One electron in NH₆¹²⁺, with neighbouring nuclei 0.5 bohr apart

Nuclei of charges 7, 1, 1, 1, 1, 1 and 1 are fixed with the last six 0.5 bohr from the first, along ±x, ±y and ±z. In atomic units and in the continuum, an electron has h = −∇²/2 − Σ Zₖ/rₖ. Bound its lowest level E.

Final and intermediate bounds are rounded outwards (lower ones down, upper ones up), with their coefficients rounded in the safe direction and distances between nuclei down. Gaps come from the printed bounds.

1. The united atom. With kinetic shares 7/13, 1/13, 1/13, 1/13, 1/13, 1/13, 1/13, h is an average of atoms of charge 13, so E ≥ −13²/2 = −84.5.

2. One function on each nucleus. With K = (κ² − ∇²)/2, each 1/rₖ is K/κ on e^(−κrₖ) and at most K/(2κ) on its K-orthogonal complement (Coulomb Sturmians). In K's inner product their normalized overlap is S = (1 + κd)e^(−κd) at distance d. So h's nth level is at least −κ²/2 if Σ Zₖ + λₙ ≤ 2κ, where λₙ is the nth largest eigenvalue of SₖₗZₗ.
At κ = 10.1, S is at most 0.0388 (d = 0.5), 0.0065 (d = 0.5√2) and 0.0005 (d = 1), and λ₁ is at most the largest row sum with the weights 1, 0.045, 0.045, 0.045, 0.045, 0.045, 0.045:
nucleus 1: 7 + 0.27·0.0388 ≤ 7.011
nuclei 2, 3, 4, 5, 6 and 7: 1 + (7·0.0388 + 0.18·0.0065 + 0.045·0.0005)/0.045 ≤ 7.063
As 13 + 7.063 ≤ 2·10.1, E ≥ −10.1²/2 ≥ −51.01.

3. A ball around each nucleus. For any vector field F, −∇² ≥ div F − F². Take F outward, of size Z(1 − x²) with x = r/a, in disjoint balls of radius a, and zero outside. In a ball that leaves the potential −W, with W ≤ Z²(1 − x²)²/2 + 2Zx/a + Σ Zₖ/(dₖ − ax), summed over the other nuclei at distances dₖ. That sum is convex, so it lies below its chord. The resulting quartic is convex for x ≥ 0.6, and below that x² − x⁴/2 ≥ 0.82x². Outside the balls the attraction is harmonic, so it peaks on a surface, where it's below W. Hence E ≥ −max W.
Nucleus 1, a = 0.3: the chord runs from 6/0.5 = 12 to 6/0.2 = 30, so
W ≤ 36.5 + 64.67x − 49x² + 49x⁴/2 ≤ max(36.5 + 0.6·64.67 − 0.36·40.18, 76.67) = 76.67.
Nuclei 2, 3, 4, 5, 6 and 7, a = 0.2: the chord runs from 7/0.5 + 4/0.7071 + 1 ≤ 20.66 to 7/0.3 + 4/0.5071 + 1/0.8 ≤ 32.48, so
W ≤ 21.16 + 21.82x − x² + x⁴/2 ≤ max(21.16 + 0.6·21.82 − 0.36·0.82, 42.48) = 42.48.
So E ≥ −76.67.

4. A trial state. Put e^(−s) at nucleus 1, with s = 7r. Its kinetic energy is (1/2)·7², and its potential is 7·v(s), with v = 1/s − (1/s + 1)e^(−2s).
Charge 7 at the centre: v = 1.
Charge 6 at distance 0.5: s = 3.5 and v ≥ 0.28454.
So E ≤ (1/2)·7² − 7·(7 + 6·0.28454) ≤ −36.45.

Result: −51.01 ≤ E ≤ −36.45. Relative to the trial state's total binding, 36.45, the gaps are 132% (united atom), 39.9% (Sturmians) and 110% (balls). The nuclei repel by 42/0.5 + 12/(0.5√2) + 3 ≥ 103.97, so the total is at least 52.96, above the −49/2 of separated nuclei.

Second case. Nuclei of charges 7, 1, 1, 1, 1, 1 and 1 are fixed with the last six 1.65 bohr from the first, along ±x, ±y and ±z.

1. The united atom. As in the last case.

2. A ball around each nucleus.
Nucleus 1, a = 0.99: the chord runs from 6/1.65 ≤ 3.637 to 6/0.66 ≤ 9.091, so
W ≤ 28.137 + 19.60x − 49x² + 49x⁴/2 ≤ max(28.137 + 19.60²/(4·40.18), 23.237) ≤ 30.53.
Nuclei 2, 3, 4, 5, 6 and 7, a = 0.66: the chord runs from 7/1.65 + 4/2.333 + 1/3.3 ≤ 6.260 to 7/0.99 + 4/1.673 + 1/2.64 ≤ 9.841, so
W ≤ 6.76 + 6.612x − x² + x⁴/2 ≤ max(6.76 + 0.6·6.612 − 0.36·0.82, 12.872) ≤ 12.88.
So E ≥ −30.53.

3. A trial state. Put e^(−s) at nucleus 1, with s = 7r. Its kinetic energy is (1/2)·7², and its potential is 7·v(s), with v = 1/s − (1/s + 1)e^(−2s).
Charge 7 at the centre: v = 1.
Charge 6 at distance 1.65: s = 11.55 and v ≥ 0.086580.
So E ≤ (1/2)·7² − 7·(7 + 6·0.086580) ≤ −28.13.

Result: −30.53 ≤ E ≤ −28.13. Relative to the trial state's total binding, 28.13, the gaps are 200% (united atom) and 8.5% (balls). The nuclei repel by 42/1.65 + 12/(1.65√2) + 3/3.3 ≥ 31.50, so the total is at least 0.97, above the −49/2 of separated nuclei.

Third case. Nuclei of charges 7, 1, 1, 1, 1, 1 and 1 are fixed with the last six 2 bohr from the first, along ±x, ±y and ±z.

1. The united atom. As in the last case.

2. A ball around each nucleus.
Nucleus 1, a = 1.2: the chord runs from 6/2 = 3 to 6/0.8 = 7.5, so
W ≤ 27.5 + 16.17x − 49x² + 49x⁴/2 ≤ max(27.5 + 16.17²/(4·40.18), 19.17) ≤ 29.13.
Nuclei 2, 3, 4, 5, 6 and 7, a = 0.8: the chord runs from 7/2 + 4/2.828 + 1/4 ≤ 5.165 to 7/1.2 + 4/2.028 + 1/3.2 ≤ 8.119, so
W ≤ 5.665 + 5.454x − x² + x⁴/2 ≤ max(5.665 + 0.6·5.454 − 0.36·0.82, 10.619) ≤ 10.62.
So E ≥ −29.13.

3. A trial state. Put e^(−s) at nucleus 1, with s = 7r. Its kinetic energy is (1/2)·7², and its potential is 7·v(s), with v = 1/s − (1/s + 1)e^(−2s).
Charge 7 at the centre: v = 1.
Charge 6 at distance 2: s = 14 and v ≥ 0.071428.
So E ≤ (1/2)·7² − 7·(7 + 6·0.071428) ≤ −27.49.

Result: −29.13 ≤ E ≤ −27.49. Relative to the trial state's total binding, 27.49, the gaps are 207% (united atom) and 6.0% (balls). The nuclei repel by 42/2 + 12/(2√2) + 3/4 ≥ 25.99, so the total is at least −3.14, above the −49/2 of separated nuclei.